A Jastrow factor for the transverse-field Ising model on an infinite decorated chain of four sites per cell

Each site has a spin ½ with Pauli matrices X, Y, Z, and a string is a product of these. H is the sum of h over all shifts of the site numbers by multiples of 4. Enclose the ground-state energy per cell, e₀, for
  (a) h = −2Z₁Z₂ − 2Z₁Z₄ − Z₂Z₃ − Z₂Z₇ − 2Z₃Z₈ − 2Z₄Z₅ − 3X₁ − 3X₂ − 3X₃ − 2X₄
  (b) h = 3Z₁Z₂ + 3Z₁Z₄ + 3Z₂Z₃ + 3Z₂Z₇ + Z₃Z₈ + 3Z₄Z₅ − X₁ − X₂ − X₃ − X₄

Bounds are rounded outwards (lower ones down, upper ones up). Percentages come from the rounded numbers as printed.

(a) Call a bond broken if its ZZ term is positive, and let ψ be the product of a factor x for each broken bond. No off-diagonal element of H is positive, so the least value of Hψ/ψ is a lower bound (Barta). Flipping a spin multiplies ψ by x for each of its bonds that breaks, and by 1/x for each that heals. Divide the size of each ZZ coupling into shares for its first and second site. Then Hψ/ψ is a sum over sites of a field term, the coefficient of X times those factors, and a bond term, the shares of the broken bonds minus those of the others. Each site can be minimized separately. Take
bond | x | shares of its two sites
1–2 | 3/4 | 1/2, 3/2
1–4 | 3/4 | 5/4, 3/4
2–3 | 4/5 | 1/2, 1/2
2–7 | 4/5 | 1/2, 1/2
3–8 | 3/4 | 3/2, 1/2
4–5 | 3/4 | 3/4, 5/4
Each line names a site's bonds, up to shifts, and gives its field term plus its bond term for every pattern, in binary order with 1 for broken (00, 01, 10, 11 for two bonds):
  site 1 (4–5, 1–2, 1–4), x = (3/4, 3/4, 3/4), shares (5/4, 1/2, 5/4): −81/64 − 3, −9/4 − 1/2, −9/4 − 2, −4 + 1/2, −9/4 − 1/2, −4 + 2, −4 + 1/2, −64/9 + 3; least −273/64
  site 2 (1–2, 2–3, 2–7), x = (3/4, 4/5, 4/5), shares (3/2, 1/2, 1/2): −36/25 − 5/2, −9/4 − 3/2, −9/4 − 3/2, −225/64 − 1/2, −64/25 + 1/2, −4 + 3/2, −4 + 3/2, −25/4 + 5/2; least −257/64
  site 3 (2–7, 2–3, 3–8), x = (4/5, 4/5, 3/4), shares (1/2, 1/2, 3/2): −36/25 − 5/2, −64/25 + 1/2, −9/4 − 3/2, −4 + 3/2, −9/4 − 3/2, −4 + 3/2, −225/64 − 1/2, −25/4 + 5/2; least −257/64
  site 4 (3–8, 1–4, 4–5), x = (3/4, 3/4, 3/4), shares (1/2, 3/4, 3/4): −27/32 − 2, −3/2 − 1/2, −3/2 − 1/2, −8/3 + 1, −3/2 − 1, −8/3 + 1/2, −8/3 + 1/2, −128/27 + 2; least −91/32
So e₀ ≥ −273/64 − 257/64 − 257/64 − 91/32 = −969/64 ≥ −15.1407.

For an upper bound, take these blocks side by side (unnormalized, with Z = 1 on ↑), repeated every four sites:
  4|↑⟩ + |↓⟩ on site 1, with ⟨X₁⟩ = 8/17, ⟨Z₁⟩ = 15/17
  5|↑⟩ + 2|↓⟩ on site 2, with ⟨X₂⟩ = 20/29, ⟨Z₂⟩ = 21/29
  5|↑⟩ + 2|↓⟩ on site 3, with ⟨X₃⟩ = 20/29, ⟨Z₃⟩ = 21/29
  5|↑⟩ + |↓⟩ on site 4, with ⟨X₄⟩ = 5/13, ⟨Z₄⟩ = 12/13
A term's mean is the product of its parts' means in the blocks. This gives ⟨h⟩ = −2·(15/17)·(21/29) − 2·(15/17)·(12/13) − (21/29)·(21/29) − (21/29)·(21/29) − 2·(21/29)·(12/13) − 2·(12/13)·(15/17) − 3·(8/17) − 3·(20/29) − 3·(20/29) − 2·(5/13) ≤ −13.2403.

Hence −15.1407 ≤ e₀ ≤ −13.2403, a gap of 14% of the trial energy's depth below the spectrum's mean (at 0). A ring of 12 sites gives −13.398 (uncertified).

(b) Take
bond | x | shares of its two sites
1–2 | 1/2 | 3/2, 3/2
1–4 | 1/2 | 5/4, 7/4
2–3 | 1/2 | 5/4, 7/4
2–7 | 1/2 | 5/4, 7/4
3–8 | 1/2 | 1/2, 1/2
4–5 | 1/2 | 7/4, 5/4
The site terms are
  site 1 (4–5, 1–2, 1–4), x = (1/2, 1/2, 1/2), shares (5/4, 3/2, 5/4): −1/8 − 4, −1/2 − 3/2, −1/2 − 1, −2 + 3/2, −1/2 − 3/2, −2 + 1, −2 + 3/2, −8 + 4; least −33/8
  site 2 (1–2, 2–3, 2–7), x = (1/2, 1/2, 1/2), shares (3/2, 5/4, 5/4): −1/8 − 4, −1/2 − 3/2, −1/2 − 3/2, −2 + 1, −1/2 − 1, −2 + 3/2, −2 + 3/2, −8 + 4; least −33/8
  site 3 (2–7, 2–3, 3–8), x = (1/2, 1/2, 1/2), shares (7/4, 7/4, 1/2): −1/8 − 4, −1/2 − 3, −1/2 − 1/2, −2 + 1/2, −1/2 − 1/2, −2 + 1/2, −2 + 3, −8 + 4; least −33/8
  site 4 (3–8, 1–4, 4–5), x = (1/2, 1/2, 1/2), shares (1/2, 7/4, 7/4): −1/8 − 4, −1/2 − 1/2, −1/2 − 1/2, −2 + 3, −1/2 − 3, −2 + 1/2, −2 + 1/2, −8 + 4; least −33/8
So e₀ ≥ −33/8 − 33/8 − 33/8 − 33/8 = −33/2 = −16.5.

For an upper bound, take the uniform mixture with Z₁Z₂ = Z₁Z₄ = Z₄Z₅ = Z₂Z₇ = −1, repeated every four sites. Only products of the fixed strings have nonzero means, so ⟨Z₂Z₃⟩ = ⟨Z₃Z₈⟩ = −1, ⟨X₁⟩ = ⟨X₂⟩ = ⟨X₃⟩ = ⟨X₄⟩ = 0. This gives ⟨h⟩ = 3·(−1) + 3·(−1) + 3·(−1) + 3·(−1) − 1 + 3·(−1) = −16.

Hence −16.5 ≤ e₀ ≤ −16, a gap of 3.1% of the trial energy's depth below the spectrum's mean (at 0). A ring of 12 sites gives −16.254.